24 particles with the Coulomb repulsion 1/r in a periodic 2D cell

24 identical classical particles lie in a periodic cell of area 24, which is a 1 : 2 rectangle. They and their images interact by v(r) = 1/r, in a uniform neutralizing background. Enclose e₀, the least value of the energy per particle e.

Bounds, including those on the frustration, are rounded outwards (lower ones down, upper ones up) after allowing for numerical error, which can move even a round value. Gaps come from the printed bounds.

The edges are 3.464, 6.928, and the wave exp(2πik·x) with indices (n₁ n₂) has k² = q/48, where q = 4n₁² + n₂². Take Ewald's split v = s + w with s = erfc(√π r)/r, and let a hat denote the Fourier transform. Then e = b + ½ Σ s(r) + ½ Σ m ŵ(k). The first sum is over a particle's partners and images, averaged over particles, and the second over k ≠ 0, with m = |Σ exp(2πik·x)|²/576. The constant is b = [−ŝ(0) − w(0)]/2 = −2. Both sums are nonnegative, so e₀ ≥ −2.0001.

A Bravais lattice fits if its reciprocal basis has integer indices with determinant ±24. The best found are:
basis | q | first three r (partners) | ½ Σ s | ½ Σ m ŵ | e, at most
(2 6) (2 −6) | 52, 52 | 1.041 (4), 1.155 (2), 1.732 (2) | 0.02075 | 0.02075 | −1.95850
(3 3) (3 −5) | 45, 61 | 0.968 (2), 1.127 (2), 1.155 (2) | 0.02321 | 0.02321 | −1.95358
(3 −3) (1 7) | 45, 53 | 0.968 (2), 1.051 (2), 1.291 (2) | 0.02476 | 0.02476 | −1.95048
(3 3) (2 −6) | 45, 52 | 0.968 (2), 1.041 (2), 1.331 (2) | 0.025193 | 0.025193 | −1.94961
None of 304 numerical descents beats the first.

Following Delsarte and Yudin, move a function g(x) = Σ g_k cos(2πk·x)/24 from the first sum to the second. Both stay nonnegative if g lies below s summed over images and g_k ≥ −ŵ(k), and the bound rises by [g₀ − g(0)]/2. Linear programs find g, and Taylor bounds on boxes prove the inequality. Gaps are relative to the 0.0415 between b and the upper bound. Unused waves have g_k = 0, so their ½ Σ m ŵ is dropped, which is listed for the best trial on the same scale. The relaxed (dual) optimum can give an unused wave an impossible m ≤ −0.002, and the first with k² < 5.5 is named.
q up to | waves | lower bound | gap | dropped | violated | seconds
16 | 24 | −1.9947 | 87% | 50% | m(2 1) = −0.19 | 0.2
32 | 50 | −1.9817 | 56% | 50% | m(0 6) = −0.20 | 0.2
53 | 88 | −1.9698 | 27% | 7.9% | m(2 8) = −0.25 | 0.3
104 | 170 | −1.95968 | 2.8% | under 0.1% | m(5 3) = −0.27 | 0.5
160 | 256 | −1.95891 | 0.99% | under 0.1% | m(4 10) = −0.079 | 1.8
241 | 376 | −1.95887 | 0.89% | under 0.1% | m(5 12) = −0.031 | 1.3
So −1.95887 ≤ e₀ ≤ −1.95850.

Some waves of the best certificate, with m averaged over those related by symmetry (uncertified; 0 means zero within the solvers' tolerance):
indices | number | q | k | ŵ | ŵ + g_k | m, relaxed | m, trial
(0 1) | 2 | 1 | 0.144 | 4.97 | 5.00 | 0 | 0
(0 2) | 2 | 4 | 0.289 | 1.63 | 1.64 | 0 | 0
(1 0) | 2 | 4 | 0.289 | 1.63 | 1.64 | 0 | 0
(0 6) | 2 | 36 | 0.866 | 0.0346 | 0.0148 | 0 | 0
(3 1) | 4 | 37 | 0.878 | 0.0316 | 0.00782 | 0 | 0
(1 6) | 4 | 40 | 0.913 | 0.0242 | 0.00567 | 0 | 0
(3 2) | 4 | 40 | 0.913 | 0.0242 | 0.0028 | 0 | 0
(2 5) | 4 | 41 | 0.924 | 0.0222 | 0.00421 | 0 | 0
(3 3) | 4 | 45 | 0.968 | 0.0157 | 0 | 0.022 | 0
(0 7) | 2 | 49 | 1.010 | 0.0112 | 0 | 0.040 | 0
(2 6) | 4 | 52 | 1.041 | 0.00872 | 0 | 0.25 | 1
(3 4) | 4 | 52 | 1.041 | 0.00872 | 0 | 0.57 | 0
(1 7) | 4 | 53 | 1.051 | 0.00803 | 0 | 0.098 | 0
(3 5) | 4 | 61 | 1.127 | 0.00418 | 0 | 0.028 | 0
(0 8) | 2 | 64 | 1.155 | 0.00329 | 0 | 0.57 | 0
(4 0) | 2 | 64 | 1.155 | 0.00329 | 0 | 0.25 | 1
(2 7) | 4 | 65 | 1.164 | 0.00304 | 0.00011 | 0 | 0
(4 1) | 4 | 65 | 1.164 | 0.00304 | 0 | 0.056 | 0
(1 8) | 4 | 68 | 1.190 | 0.00239 | 0.0014 | 0 | 0
(4 2) | 4 | 68 | 1.190 | 0.00239 | 0 | 0.066 | 0
Over all waves, and from unrounded values, the trial's ½ Σ (ŵ + g_k) m is under 1% of the gap, and its pairs' s − g is the rest.

The infinite triangular crystal has e = −1.96052. This cell provably frustrates it, by between 0.0016 and 0.0021 per particle.